Moment hierarchy for a compass-type model on a bond-depleted checkerboard lattice, K = (1, 1)

Spins 1/2 with Pauli matrices σ = (X, Y, Z) sit on an infinite checkerboard lattice with 1/3 of its bonds removed. Its 2D cell has two sites (A1, A2), and A1(0,1) is A1 shifted by (0,1) cells. Each cell's four bonds form two symmetry classes:
class 1, K₁ = 1: x-bond A1–A1(0,1); y-bond A2–A2(1,0) (making chains)
class 2, K₂ = 1: z-bonds A1–A2, A1–A2(1,−1) (making chains)
H = Σ K σᵞᵢσᵞⱼ counts each bond once. Here γ is the bond's own axis. Bound the ground-state energy per site, e.

Bounds and proved ranges are rounded outwards (lower ends down, upper ends up). Gaps and percentages come from the printed numbers.

Let k₁, k₂ be the means of ⟨σᵞσᵞ⟩ over each class. Then e = k₁ + k₂. A symmetry that permutes the bonds' axes permutes X, Y and Z with them, by a rotation that includes time reversal if the permutation is odd. Squares give a first bound. Products are symmetrized, so that anticommuting strings cancel, and a string outside H is bounded by ±1.
Call A1 site 0 and A1(0,1), A1(0,−1), A2, A2(1,−1) sites 1 to 4, with T₁ = X₀X₁+X₀X₂ and T₂ = Z₀Z₃+Z₀Z₄. For V = 2.8 + T₁ + T₂,
  0 ≤ V² = 7.84 + 5.6 T₁ + 5.6 T₂ + T₁² + 2T₁T₂ + T₂².
On average T₁ = 2k₁, T₂ = 2k₂, T₁² ≤ 4, T₁T₂ = 0 and T₂² ≤ 4, so 11.2 k₁ + 11.2 k₂ ≥ −15.84.
Multiplying by 5/56 gives e ≥ −1.4143.

Any state bounds e from above. These repeat a unit along the given cell vectors, perhaps with commuting or disjoint gates on top, so that interval arithmetic can evaluate them on the infinite lattice.
optimized unit | repeated by | e ≤
two unentangled spins | (1,0) (0,1) | −1 + 10⁻⁶
two spins with 4 commuting gates exp(−iθSᶻSᶻ), one a bond, in local axes | (1,0) (0,1) | −1.1211
one 16-site cluster | (3,−2) (1,2) | −1.0980
one 16-site cluster joined by three 4-site gates | (2,−2) (1,3) | −1.1288

The matrix ⟨P†Q⟩ over any list of operators is positive semidefinite in every state. A ground state averaged over symmetries keeps its energy, so entries can be equated under translations and 4 point operations, and many vanish or coincide by spin symmetries and time reversal. Optimizing over the remaining entries, or moments, is a semidefinite program, whose dual certificate is verified in interval arithmetic. The list is centred on A1, with 1 included, and reach is the sum of an operator's sites' distances from the centre, in bonds. For example, with A1, A1(0,1), A2, A1(0,−1) as sites 0 to 3, the matrix's real part includes
P \ Q | X₀ | X₁ | X₃ | iY₀Z₂
X₀ | 1 | k₁ | k₁ | −k₂
X₁ | k₁ | 1 | ⟨X₁X₃⟩ | 0
X₃ | k₁ | ⟨X₁X₃⟩ | 1 | 0
iY₀Z₂ | −k₂ | 0 | 0 | 1

rung | operators added (how many) | moments | e ≥ | relative gap to −1.1288 | uncertified k₁, k₂ | seconds
1 | X, Y, Z to reach 1 (15); H's own bond strings to reach 1 (4) | 4 | −1.4143 | 25% | −0.71, −0.71 | <0.1
2 | X, Y, Z to reach 8 (729); H's own bond strings to reach 9 (148) | 415 | −1.4143 | 25% | −0.71, −0.71 | 0.4
3 | other Pauli strings on bonds to reach 15 (3392) | 545 | −1.2130 | 7.5% | −0.61, −0.61 | 0.6
4 | products of spins two steps apart to reach 4 (558) | 1054 | −1.1972 | 6.1% | −0.60, −0.60 | 2
5 | three-spin products to reach 4 (540) | 1351 | −1.1803 | 4.6% | −0.59, −0.59 | 2
6 | H's own bond strings to reach 11 (224); products of spins two steps apart to reach 10 (4068); three-spin products to reach 8 (2754) | 4003 | −1.1760 | 4.2% | −0.59, −0.59 | 39
Three-spin products live on connected triples.

Starting from rung 5's −1.1803, each group of operators is either dropped or extended by one shell, and the extensions' gains were used to choose rung 6:
operators | e ≥ if dropped | next reach (how many) | moments | e ≥ if extended
X, Y, Z | −1.1930 | not run | – | –
H's own bond strings | −1.1824 | 11 (224) | 1652 | −1.1802
other Pauli strings on bonds | −1.1957 | not run | – | –
products of spins two steps apart | −1.1909 | 6 (1368) | 1609 | −1.1787
three-spin products | −1.1972 | 5 (864) | 1640 | −1.1799
Dropping three-spin products costs most, 0.0169 or 33% of that rung's gap. Of the extensions that were run, that of products of spins two steps apart gains most, 0.0016 or 3.1% of that rung's gap.

Rung 6 raises the −1.4143 worked out above to −1.1760, with a separate certificate that isn't printed. So −1.1760 ≤ e ≤ −1.1288, which is 0.1288 to 0.1760 below the unentangled state's −1. Diagonalizing 16 sites with periods (2,2) (2,−2) gives an uncertified −1.1883, which the lower bound rules out for the infinite lattice. Minimizing and maximizing a mean under rung 5 and e ≤ −1.1288 bounds it too.
symmetry-averaged mean | rung 6, uncertified | best trial state | proved range
k₁ | −0.587 | −0.862 | −0.930 to −0.199
k₂ | −0.589 | −0.267 | −0.930 to −0.199

At other values of K₂, rung 5 and a state with commuting gates, its repeating unit and angles chosen afresh for each row, give these bounds, beside the rung's uncertified means:
K₂ | e ≥ | e ≤ | relative gap | k₁ | k₂
0.25 | −1.0080 | −1.0077 | 0.030% | −0.99 | −0.06
0.5 | −1.0332 | −1.0310 | 0.21% | −0.96 | −0.14
0.75 | −1.0822 | −1.0690 | 1.2% | −0.89 | −0.26
1.25 | −1.3701 | −1.3480 | 1.6% | −0.30 | −0.86
1.5 | −1.5936 | −1.5821 | 0.73% | −0.21 | −0.92
2 | −2.0664 | −2.0620 | 0.21% | −0.14 | −0.96